Classical Heisenberg spins on the Shastry–Sutherland lattice, with J₁, J₂, J₄ and J₆

The infinite Shastry–Sutherland lattice has sites (1,−2), (−2,−1), (2,1), (−1,2), repeated with periods (6,0) and (0,6), with metric R² = x² + y². Each site has a classical unit vector S in three dimensions, and H = Σ J Sᵢ·Sⱼ, counting each pair once, with couplings labelled by symmetry class.

class | R² | example | pairs per site
1 | 8 | (4,−1) to (2,1) | 1/2
2 | 10 | (2,1) to (−1,2) | 2
4 | 32 | (1,−2) to (5,2) | 1/2
6 | 36 | (−4,1) to (2,1) | 2

Bound the ground-state energy per site, E₀, for (J₁, J₂, J₄, J₆) = (−6, −1, −2, 3), (−6, 5, 1, −1), (12, 2, 2, 1) and (−8, −6, 1, 1).

The Luttinger–Tisza method relaxes |S| = 1 on every site to ⟨|S|²⟩ = 1 on average. The energy is then a quadratic form in Fourier modes, so E₀ ≥ min λ(k), where λ is the lowest eigenvalue of Λ = ½ Σ J e^(ik·r), summed over the separations r from one sublattice to another. Here k·r = ux + vy, and the sublattices are those of (2,1), (1,−2), (−1,2) and (−2,−1). The nonzero upper entries are
Λ₁₁ = Λ₂₂ = Λ₃₃ = Λ₄₄ = J₆(cos 6u + cos 6v)
Λ₁₂ = Λ₃₄ = (1/2)J₂(e^(i(−u+3v)) + e^(i(−u−3v)))
Λ₁₃ = Λ₂₄ = (1/2)J₂(e^(i(3u+v)) + e^(i(−3u+v)))
Λ₁₄ = (1/2)J₁ e^(i(2u−2v)) + (1/2)J₄ e^(i(−4u+4v))
Λ₂₃ = (1/2)J₁ e^(i(−2u−2v)) + (1/2)J₄ e^(i(4u+4v))

Symmetric points of the zone, with some exact eigenvalues, are:
k₁ = (0°, 0°): (4J₆ − J₁ − J₄)/2 (×2), (J₁ − 4J₂ + J₄ + 4J₆)/2, (J₁ + 4J₂ + J₄ + 4J₆)/2
k₂ = (30°, 0°)
k₃ = (30°, 30°): (−J₁ − J₄ − 4J₆)/2 (×2), (J₁ + J₄ − 4J₆)/2 (×2)

For (−6, −1, −2, 3), in terms of each class's mean C = ⟨Sᵢ·Sⱼ⟩, the energy per site is E = −3C₁ − 2C₂ − C₄ + 6C₆ ≥ −12. A squared sum of the spins a, b, c, … of a cluster is never negative, and averaging it over the cluster's symmetry images constrains these means. Brackets give the classes of its pairs.
On the 5-site cluster a (−2,−1), b (2,1), c (−1,2), d (5,2), e (1,4) [ce in class 1; ac, bc, bd, be in 2; ab, de in a further class 3, with R² = 20; ae in a further class 5, with R² = 34; cd in 6; ad in a further class 7, with R² = 58], ⟨|2c + d − a − b − e|²⟩ = 8 − 4C₁ − 8C₂ + 4C₆ + 2C₅ − 2C₇, so 4 − 2C₁ − 4C₂ + 2C₆ + C₅ − C₇ ≥ 0. On the 5-site cluster a (1,−2), b (−2,−1), c (2,1), d (5,2), e (1,4) [ab, ac, cd, ce in 2; bc, de in 3; ad in 4; be in 5; ae in 6; bd in 7], ⟨|b + c + d − 2a − e|²⟩ = 8 − 8C₂ − 4C₄ + 4C₆ − 2C₅ + 2C₇, so 4 − 4C₂ − 2C₄ + 2C₆ − C₅ + C₇ ≥ 0. Adding these two cancels C₅ and C₇ and leaves 8 − 2C₁ − 8C₂ − 2C₄ + 4C₆ ≥ 0, or L₁ = 4 − C₁ − 4C₂ − C₄ + 2C₆ ≥ 0. So E + 10 = (1/2)L₁ + (5/2)(1 − C₁) + (1/2)(1 − C₄) + 5(1 + C₆) ≥ 0.
In floating point, λ = 0, −2.2361, −10 at the symmetric points. The least found is −10, at k₃.
Coplanar spins at azimuth k·r + φ on the site at r (one φ for each sublattice), with k = (30°, 30°), φ = (0°, 180°, −60°, 0°), all at polar angle 90° (as whenever none is given), have C = (1, 0, 1, −1) and E = −10. So E₀ = −10. Relative to the size of the upper bound, the gaps were 20% (bonds) and 0 (squares). The lower bound used only ⟨|S|²⟩ = 1, so it holds for every mode. The uniform mode has eigenvalue 0, so at magnetization M, E ≥ −10 + 10M², and a field h ≥ 20, which adds −hM, saturates the spins.

For (−6, 5, 1, −1), E = −3C₁ + 10C₂ + (1/2)C₄ − 2C₆ ≥ −31/2.
On (1,−2), (2,1), (5,2) [ab, bc in 2; ac in 4], ⟨|a + 2b + c|²⟩ = 6 + 8C₂ + 2C₄, so L₂ = 3 + 4C₂ + C₄ ≥ 0. So E + 29/2 = (1/2)L₂ + 3(1 − C₁) + 8(1 + C₂) + 2(1 − C₆) ≥ 0.
Here λ = −29/2, −6.1033, −1/2 at the symmetric points. The least found is −29/2, at k₁.
Collinear spins with k = (0°, 0°), φ = (0°, 180°, 180°, 0°) have C = (1, −1, 1, 1) and E = −29/2. So E₀ = −29/2. The gaps were 6.9% (bonds) and 0 (squares).

For (12, 2, 2, 1), E = 6C₁ + 4C₂ + C₄ + 2C₆ ≥ −13.
On the rhombus a (1,−2), b (4,−1), c (2,1), d (5,2) [bc in 1; ab, ac, bd, cd in 2; ad in 4], ⟨|a + b + c + d|²⟩ = 4 + 2C₁ + 8C₂ + 2C₄, so L₃ = 2 + C₁ + 4C₂ + C₄ ≥ 0. So E + 9 = L₃ + 5(1 + C₁) + 2(1 + C₆) ≥ 0.
Here λ = −5, −5.3852, −9 at the symmetric points. The least found is −9, at k₃.
Coplanar spins with k = (30°, 30°), φ = (0°, 180°, 120°, 180°) have C = (−1, 0, −1, −1) and E = −9. So E₀ = −9. The gaps were 44% (bonds) and 0 (squares).

For (−8, −6, 1, 1), E = −4C₁ − 12C₂ + (1/2)C₄ + 2C₆ ≥ −37/2.
On (1,−2), (2,1), (1,4) [ab, bc in 2; ac in 6], ⟨|2b − a − c|²⟩ = 6 − 8C₂ + 2C₆, so L₄ = 3 − 4C₂ + C₆ ≥ 0.
On the sites of L₂, ⟨|a − 2b + c|²⟩ = 6 − 8C₂ + 2C₄, so L₅ = 3 − 4C₂ + C₄ ≥ 0. So E + 27/2 = 2L₄ + (1/2)L₅ + 4(1 − C₁) + 2(1 − C₂) ≥ 0.
Here λ = −27/2, −15/2, −11/2 at the symmetric points. The least found is −27/2, at k₁.
Collinear spins with k = (0°, 0°), φ = (0°, 0°, 0°, 0°) have C = (1, 1, 1, 1) and E = −27/2. So E₀ = −27/2. The gaps were 37% (bonds) and 0 (squares).